Intermediate Hamiltonians for the Haken exciton potential

In the continuum in three dimensions, H = −½∇² + V(r) in atomic units, with V(r) = −(1 + 2(e^(−0.5r) + e^(−r)))/r. Bound the lowest level E with ℓ = 0 and with ℓ = 1, by splitting off a solvable Coulomb Hamiltonian H₀ and projecting the rest on N functions. Errors, in brackets, are relative to the binding energy.

Bounds are rounded outwards (lower ones down, upper ones up), and the Sturmians' κ and Z in the safe direction. Errors come from the printed numbers.

Write H = H₀ + W with W > 0. By Cauchy–Schwarz, W ≥ Σ|i⟩(B⁻¹)ᵢⱼ⟨j| for any N functions, where Bᵢⱼ = ⟨i|1/W|j⟩. Bazley takes H₀'s lowest eigenstates, so the levels are bounded below by those of an N×N matrix, but capped at the first level of H₀ that is left out. Ritz's upper bound uses ⟨i|W|j⟩ in place of B⁻¹. Integrals and eigenvalues are enclosed in interval arithmetic, and errors are measured from the middle of a validated node count's interval. The tables give that matrix's lowest eigenvalue, the cap, and the resulting bounds.

For ℓ = 0, −9.8370880 < E < −9.8370878, and the next level is between −1.21175 and −1.21174. The base potential −5/r leaves W = 2(2 − e^(−0.5r) − e^(−r))/r. H₀'s levels begin −12.5, −25/8 and −25/18, and its first two reduced radial functions are r e^(−5r) and (1 − 5r/2)r e^(−5r/2). In the first, ⟨1/W⟩ ≈ 0.376893, whose inverse 2.65327 replaces ⟨W⟩ = 142220/53361 ≈ 2.66524. For N = 2, with normalized functions, B ≈ [[0.3768932, −0.01734287], [−0.01734287, 0.5246972]] and B⁻¹ ≈ [[2.65731, 0.0878324], [0.0878324, 1.90876]].
N | matrix's lowest | cap | lower | Ritz | lower, next level
1 | −9.84673 | −25/8 | −9.8468 (0.099%) | −9.8347 (0.024%) | −3.13 (158%)
2 | −9.84358 | −25/18 | −9.8436 (0.066%) | −9.8359 (0.012%) | −1.39 (15%)
3 | −9.84294 | −25/32 | −9.8430 (0.060%) | −9.83620 (0.0090%) | −1.2187 (0.57%)
4 | −9.84270 | −0.5 | −9.8427 (0.057%) | −9.83627 (0.0083%) | −1.2181 (0.52%)
6 | −9.84251 | −25/98 | −9.8426 (0.056%) | −9.83632 (0.0078%) | −1.2175 (0.47%)

Bound Coulomb states are not complete, but the Sturmians Sₙ, which are r e^(−κr) times Laguerre polynomials orthonormal in the weight 1/r, are. With a base −Z/r, they make H₀ + ½κ² diagonal, with entries κ(n + 1) − Z for n = 0, 1, …. Projecting W on Sₙ/r then proves E ≥ −½κ² if that diagonal plus B⁻¹ is positive, and no omitted entry is negative. Any Z ≥ 5 keeps W positive, and Z is taken about as large as the omitted entries allow. The Ritz column uses its own κ, at which −½κ² is its result. For N = 1, κ = 4.4368 and Z = 8.8 give the entries −4.3632 and 0.0736, and B⁻¹ ≈ 4.363277 lifts the first to 0.000077. For N = 2, κ = 4.4355671 and Z = 13.3 give the entries −8.8644329, −4.4288658 and 0.0067013. Then B ≈ [[0.11264216, 0.0044601229], [0.0044601229, 0.10753406]], and the sum [[0.0278414, −0.368819], [−0.368819, 4.88581]] has determinant 3.4×10⁻⁷.
N | κ | Z | lower | Sturmian Ritz | time
1 | 4.4368 | 8.8 | −9.8426 (0.056%) | −9.69 (1.5%) | 80 ms
2 | 4.4355671 | 13.3 | −9.837128 (0.00041%) | −9.8339 (0.032%) | 0.2 s
From below, two Sturmians beat the best result with six bound states.

For ℓ = 1, −1.0859893 < E < −1.0859892, and the next level is between −0.1676 and −0.1675. With the base −5/r, H₀'s levels begin −25/8, −25/18 and −25/32, and its first two reduced radial functions are r²e^(−5r/2) and (1 − 5r/6)r²e^(−5r/3). In the first, ⟨1/W⟩ ≈ 0.490077, whose inverse 2.04050 replaces ⟨W⟩ = 79194235/37949472 ≈ 2.08683. For N = 2, with normalized functions, B ≈ [[0.4900772, −0.06310917], [−0.06310917, 0.7744155]] and B⁻¹ ≈ [[2.062135, 0.1680489], [0.1680489, 1.304991]].
N | matrix's lowest | cap | lower | Ritz | lower, next level
1 | −1.08450 | −25/18 | −1.39 (28%) | −1.038 (4.4%) | −1.39 (730%)
2 | −1.09091 | −25/32 | −1.0910 (0.46%) | −1.0791 (0.63%) | −0.782 (367%)
3 | −1.09049 | −0.5 | −1.0905 (0.42%) | −1.0816 (0.40%) | −0.500 (198%)
4 | −1.09024 | −25/72 | −1.0903 (0.40%) | −1.0824 (0.33%) | −0.348 (108%)
6 | −1.090004 | −25/128 | −1.0901 (0.38%) | −1.0830 (0.28%) | −0.196 (17%)
The cap sets the lower bound on E at N = 1.

With Sturmians, the entries are κ(n + 2) − Z. For N = 1, κ = 1.67 and Z = 5 give the entries −1.66 and 0.01, and B⁻¹ ≈ 1.89504 lifts the first to 0.24. For N = 2, κ = 1.4816 and Z = 5.92 give the entries −2.9568, −1.4752 and 0.0064. Then B ≈ [[0.3258548, 0.06689335], [0.06689335, 0.3151810]], and the sum [[0.251851, −0.680997], [−0.680997, 1.84211]] has determinant 0.00018.
N | κ | Z | lower | Sturmian Ritz | time
1 | 1.67 | 5 | −1.40 (29%) | −0.75 (31%) | 0.1 s
2 | 1.4816 | 5.92 | −1.098 (1.1%) | −1.015 (6.5%) | 0.2 s
3 | 1.4751 | 7.3 | −1.0880 (0.19%) | −1.070 (1.5%) | 0.4 s
4 | 1.47396 | 8.8 | −1.08628 (0.027%) | −1.0825 (0.32%) | 0.5 s
6 | 1.4737706 | 11.7 | −1.086000 (0.00099%) | −1.08580 (0.017%) | 0.9 s
From below, three Sturmians beat the best result with six bound states.